Density-matrix conditions for a ring of 9 sites in the Hubbard model

The nine sites have one orbital each, and the nine bonds are 1–2–…–9 and 1–9. The Hamiltonian is H = −t Σ hᵢⱼ + U Σ nᵢ↑nᵢ↓, where hᵢⱼ = Σσ (c†ᵢσ cⱼσ + h.c.) hops along a bond. Here t = −1 and U = 8, so energies are in units of |t|.

We bound E₀, the lowest energy of this finite lattice model with six electrons and any spin, by minimizing ⟨H⟩ under conditions that every two-electron density matrix obeys. The dual solutions are verified in interval arithmetic.

Bounds are rounded outwards (lower ones down, upper ones up). Gaps, gains and their percentages come from the printed numbers.

The one-electron levels are −1.879 (twice), −1 (twice), 0.347 (twice), 1.532 (twice) and 2, so six free electrons leave an open shell, with two in the two orbitals at −1. The best determinant found, with Sᶻ = 3, gives E₀ ≤ −5.064 and a Lanczos vector of spin 1 over 7056 determinants gives E₀ ≤ −6.373, a correlation energy of 1.309.

Averaged over spin rotations and the 18 permutations of the sites that preserve H, the one- and two-electron density matrices have 130 distinct entries, which fix ⟨H⟩ and are tied by ⟨Σnᵢ⟩ = 6 and ⟨c†c(Σnᵢ − 6)⟩ = 0. Condition D asks for ⟨A†A⟩ ≥ 0 for every combination A of products cc, which gives blocks of 45 singlet and 36 triplet pairs. Alone, it lets all 15 electron pairs take the ground state of two electrons with the one-body terms divided by 5. That energy is at least −0.7083 for a singlet and −0.7518 for a triplet, so E₀ ≥ 15×(−0.7518) = −11.2770. This puts 3.00 electrons in one orbital.

Q does the same for c†c†, and G for c†c less a constant, with 81 charge and 81 spin operators. T1 and T2 ask for ⟨A†A + AA†⟩ ≥ 0 with A made of ccc or of c†cc, in which three-electron terms cancel; T2 has 729 spin-½ and 324 spin-3/2 operators. Symmetry splits the blocks further.

conditions | largest block | seconds | E₀ ≥ | gap/correlation energy
DQ | 25 | 0.1 | −8.335 | 150%
DG | 41 | 0.3 | −7.180 | 62%
DQG | 41 | 0.4 | −7.072 | 53%
DQG + T1 | 120 | 1.6 | −6.875 | 38%
DQG + T2 terms within a bond | 41 | 0.3 | −6.968 | 45%
DQG + T2 terms on any two sites | 113 | 0.8 | −6.766 | 30%
DQG + T1 + T2 | 365 | 31 | −6.526 | 12%

The optima found violate the missing conditions by these lowest eigenvalues, for A with a unit vector of coefficients over distinct products of spin orbitals.

optimum | Q (singlet, triplet) | G (charge, spin) | T1 (spin ½, 3/2) | T2 (spin ½, 3/2)
D | −2.0, −0.50 | −6.0, −1.0 | −2.0, −0.50 | −6.0, −1.0
DQ | imposed | −0.25, −0.31 | −0.078, −0.043 | −0.35, −0.37
DG | −0.097, ≥ 0 | imposed | −0.11, −0.0090 | −0.12, −0.037
DQG | imposed | imposed | −0.051, −0.011 | −0.084, −0.037
DQG + T1 | imposed | imposed | imposed | −0.055, −0.027

A most violated T2 operator at the DQG optimum has 1%, 56% and 43% of its weight on one, two and three sites. Of the 0.546 that T1 and T2 gain together, T1 alone brings 36% and T2 within bonds 19%. Taking one block out of DQG lowers its unrounded bound by 3.685 for D's singlets, 0.394 for G's spin block, 0.107 for Q's singlets, 0.087 for G's charge block and 0.016 for D's triplets, and by under 0.001 for Q's triplets. Some of the uncertified optimal moments compare with the symmetry-averaged trial state's as follows.

moment | DQ | DQG | all five | trial state
⟨n₁↑n₁↓⟩ | 0.003 | 0.008 | 0.014 | 0.015
⟨h₁₂⟩ | −0.949 | −0.853 | −0.837 | −0.829
⟨S₁·S₂⟩ | −0.256 | −0.145 | −0.147 | −0.138
natural occupation 2 | 1.913 | 1.733 | 1.720 | 1.671
natural occupation 3 | 0.890 | 0.908 | 0.918 | 0.961
natural occupation 4 | 0.890 | 0.908 | 0.918 | 0.961
natural occupation 5 | 0.087 | 0.207 | 0.168 | 0.183

As U varies, the first three rungs give these lower bounds.

U | best determinant | trial spin | E₀ ≤ | DQ | DG | DQG | last gap/correlation energy
−4 | −15.078 | 0 | −16.397 | −61.189 | −16.611 | −16.609 | 16%
1 | −8.628 | 1 | −8.720 | −8.986 | −8.780 | −8.765 | 49%
2 | −7.739 | 1 | −8.093 | −8.744 | −8.277 | −8.234 | 40%
4 | −6.230 | 1 | −7.231 | −8.512 | −7.684 | −7.599 | 37%
8 | −5.064 | 1 | −6.373 | −8.335 | −7.180 | −7.072 | 53%
16 | −5.064 | 1 | −5.770 | −8.221 | −6.857 | −6.752 | 139%